Which solvable potential comes closest to the Gaussian-screened Coulomb potential?

In the continuum in three dimensions, H = −½∇² + V(r) in atomic units, with V(r) = −e^(−0.1r²)/r. With n radial nodes, bound the level (n = 0, ℓ = 0) by pointwise comparison with solvable potentials. Errors, in brackets, are relative to the binding energy.

Bounds are rounded outwards (lower ones down, upper ones up). Errors and the gap come from the printed numbers.

Let U be V plus the centrifugal term. If U − W ≥ c everywhere, min–max puts each level above c plus W's level, and U − W ≤ c puts it below. Each c is proved in interval arithmetic, for rounded parameters. Only some of the forms tried are listed. On each side the last is the best, leaving aside any that barely improves on a simpler one. Errors are measured from the middle of the node count's interval.

For n = 0, ℓ = 0, U = −e^(−0.1r²)/r, and a validated node count gives −0.38146 < E < −0.38145.
- The Coulomb form, W = ½[s(s − 1)/r² − b/r], has the level ½[−b²/(2n + 2s)²]. With s = 1 and b = 2: W = −1/r and U − W ≥ 0, tightest at r = 0 and ∞. Adding ½[−(2/2)²] ≈ −0.5000 gives E ≥ −0.500 (31%).
- Kratzer, with s = 0.95 and b = 1.86: W = −0.02375/r² − 0.93/r and U − W ≥ 0, tightest at r ≈ 0.50 and ∞. Adding ½[−(1.86/1.9)²] ≈ −0.4792 gives E ≥ −0.480 (26%).
- The Eckart form, W = ½[s(s − 1)α²/sinh²(αr) − bα coth(αr)], has the level ½[−b²/(2n + 2s)² − α²(n + s)²] if b > 2α(n + s)². With α = 0.17, s = 1 and b = 2.15: W = −0.18275 coth(0.17r) and U − W ≥ 0.1789, tightest at r ≈ 0.87. Adding ½[−(2.15/2)² − 0.17²] ≈ −0.5923 gives E ≥ −0.414 (8.5%).
- Coulomb, with s = 1 and b = 2: W = −1/r and U − W ≤ 0.2019, tightest at r ≈ 3.6. Adding ½[−(2/2)²] ≈ −0.5000 gives E ≤ −0.298 (22%).
- Kratzer, with s = 1.05 and b = 2.29: W = 0.02625/r² − 1.145/r and U − W ≤ 0.2433, tightest at r ≈ 3.1. Adding ½[−(2.29/2.1)²] ≈ −0.5946 gives E ≤ −0.351 (8.0%).
- The trigonometric Rosen–Morse form, W = ½[s(s − 1)α²/sin²(αr) − bα cot(αr)], has the level ½[−b²/(2n + 2s)² + α²(n + s)²] inside a wall at π/α. With α = 0.39, s = 1.01 and b = 2.07: W = 0.000768105/sin²(0.39r) − 0.40365 cot(0.39r) and U − W ≤ 0.07495, tightest at r ≈ 0.34 and 1.5. Adding ½[0.3939² − (2.07/2.02)²] ≈ −0.44748 gives E ≤ −0.3725 (2.3%).
The gap is 11%. This is how far the two best curves lie from U:
r | 0.27 | 0.62 | 1.2 | 2.2 | 3.4
probability inside r | 2% | 15% | 48% | 86% | 98%
Eckart, below | 0.1286 | 0.0093 | 0.0078 | 0.0522 | 0.0792
trigonometric Rosen–Morse, above | 0.0021 | 0.0037 | 0.0017 | 0.0075 | 0.0675